Barta bounds for the 5fσ level of NBe¹⁰⁺ at R = 4

An electron in ℝ³ has H = −½Δ − 7/r_A − 4/r_B in atomic units, with A and B fixed 4 apart. With ξ = (r_A+r_B)/4 and η = (r_B−r_A)/4, 5fσ is f(ξ)g(η), where f has one node and g has 3 nodes. We enclose its energy E without any integral.

Bounds are rounded outwards (lower ones down, upper ones up). Gaps come from the printed bounds.

For E = −(1/8)p², 2r_Ar_B(H−E) acts on fg as the sum of
X = −(ξ²−1)∂² − 2ξ∂ + p²(ξ²−1) − 44ξ and Y = −(1−η²)∂² + 2η∂ + p²(1−η²) − 12η.
X's second eigenvalue α and Y's fourth β grow with p and cancel at 5fσ, so α + β ≥ 0 at some p proves E ≥ −(1/8)p². Barta's inequality, applied between the nodes, keeps them within the ranges of Xf/f and Yg/g for trial functions with the right numbers of nodes. These ratios have poles unless Xf and Yg vanish at the nodes.

From below, take p = 4.7, t = (ξ−1)/(ξ+1) in [0,1), and f = (ξ+1)^(3.681) e^(−4.7ξ)h(t). Then Xf/f has the term (9.4×4.681 − 44)ξ ≥ 0.0014, and the rest is −38.2824 − 13.5498t − [t(1−t)²h″ + (1 − 13.438t − 6.362t²)h′]/h. Put h = (t−0.0755)exp(∫v dt) with v ≈ 0.3939, which makes Xf vanish at 0.0755. That makes the rest
−25.4312 − 0.5339t + 2.0284t² − 0.1551t³,
whose turning and end values are −25.4312 at t = 0, −25.4667 at 0.13 and −24.0919 at 1. Adding the ξ term's 0.0014, α ≥ −25.466.
Put g = (η+0.781)(η−0.547)(η−0.923)exp(∫v dη) with v = ℓ + (η+0.781)(η−0.547)(η−0.923)(−0.441), where ℓ ≈ 1.7398 + 2.2855η − 1.0120η² has the least degree that makes Yg vanish at −0.781, 0.547 and 0.923. Then Yg/g = 22.09 − 12η − 22.09η² − (1−η²)(5.0211 + 6.6295η + 3.0595η² − 5.0200η³ − 1.7644η⁴ + 0.6246η⁵ + 0.1945η⁶) + 2η(1.5659 + 2.5691η − 0.7082η² − 0.441η³) − (−8.6031 − 14.8803η − 15.5315η² + 4.8569η³ + 2.646η⁴), the last bracket coming from differentiating the factor (η+0.781)(η−0.547)(η−0.923). That is
25.6720 − 0.6174η + 0.5414η² + 5.3762η³ + 1.2959η⁴ − 5.6446η⁵ − 1.9589η⁶ + 0.6246η⁷ + 0.1945η⁸,
whose turning and end values are 26.0062 at η = −1, 25.5079 at −0.74, 25.7867 at −0.26, 25.6093 at 0.16, 26.6164 at 0.78 and 25.4836 at 1. So β ≥ 25.483, α + β ≥ 0.017, and E ≥ −(1/8)(4.7)² ≥ −2.762. Here and below, coefficients are shown rounded, but each step and value uses the exact ones.

From above, take p = 4.655, and f = (ξ+1)^(3.7261) e^(−4.655ξ)h(t). Then Xf/f has the term (9.31×4.7261 − 44)ξ ≤ −0.000009, and the rest is −38.4161 − 13.8838t − [t(1−t)²h″ + (1 − 13.1678t − 6.4522t²)h′]/h. Put h = (t−0.07651)exp(∫v dt) with v ≈ 0.3467, which makes Xf vanish at 0.07651. That makes the rest
−25.6926 − 1.6536t + 1.7837t² − 0.1202t³,
whose turning and end values are −25.6926 at t = 0, −26.0887 at 0.49 and −25.6826 at 1. Adding the ξ term's −0.000009, α ≤ −25.682.
Put g = (η+0.7735)(η−0.537)(η−0.9224)exp(∫v dη) with v = ℓ + (η+0.7735)(η−0.537)(η−0.9224)(−0.2106), where ℓ ≈ 1.6200 + 2.2237η − 0.7902η² has the least degree that makes Yg vanish at −0.7735, 0.537 and 0.9224. Then Yg/g = 21.6690 − 12η − 21.6690η² − (1−η²)(4.7265 + 5.9652η + 2.9365η² − 3.6924η³ − 0.5759η⁴ + 0.2720η⁵ + 0.0444η⁶) + 2η(1.5393 + 2.3571η − 0.6457η² − 0.2106η³) − (−8.6708 − 14.1876η − 13.7889η² + 4.1631η³ + 1.2636η⁴)
= 25.6133 − 0.6990η − 1.3759η² + 4.2030η³ + 1.8276η⁴ − 3.9644η⁵ − 0.6202η⁶ + 0.2720η⁷ + 0.0444η⁸,
whose turning and end values are 25.6776 at η = −1, 24.9650 at −0.77, 25.6744 at −0.16, 25.3847 at 0.37, 25.6778 at 0.81 and 25.3008 at 1. So β ≤ 25.678, α + β ≤ −0.004, and E ≤ −(1/8)(4.655)² ≤ −2.708.

At p = 4.7, α's floor −25.466 becomes −46.92 with the node 0.0755 at 0.0655 and −27.96 with the node 0.0755 at 0.0855. At p = 4.7, β's floor 25.483 becomes 25.01 with the node −0.781 at −0.831, 23.32 with the node −0.781 at −0.731, 21.92 with the node 0.547 at 0.497, 20.84 with the node 0.547 at 0.597, 5.92 with the node 0.923 at 0.873, −36.61 with the node 0.923 at 0.973 and 24.23 without the coefficient −0.441. Without (ξ+1)^(3.681), Xf/f would fall like −34.6ξ and give no bound.

Tuning p, the nodes and the polynomials in the two exponents, of the listed degrees in t and η, gives these bounds on E. It starts from a fit to the finite-difference results below. The slack is how far the floors lie under α and β at the true p.
degrees | lower | upper | gap/(−E) | slack under α, β | time
1, 3 | −2.770 | −2.705 | 2.4% | 0.02, 0.5 | 90 ms
1, 4 | −2.754 | −2.709 | 1.6% | 0.02, 0.2 | 0.1 s
2, 5 | −2.7365 | −2.7324 | 0.15% | 0.005, 0.02 | 80 ms
2, 6 | −2.7365 | −2.7324 | 0.15% | 0.005, 0.02 | 80 ms
3, 7 | −2.73463 | −2.73393 | 0.026% | 3×10⁻⁵, 0.004 | 0.1 s
4, 9 | −2.73441 | −2.73427 | 0.0051% | 5×10⁻⁶, 0.001 | 0.1 s
5, 11 | −2.734346 | −2.734324 | 0.00080% | <10⁻⁶, 0.0002 | 0.2 s

Finite differences, uncertified, give E ≈ −2.73433 and α = −β ≈ −25.66, with f vanishing at t ≈ 0.076 and g vanishing at η ≈ −0.778, 0.538 and 0.923.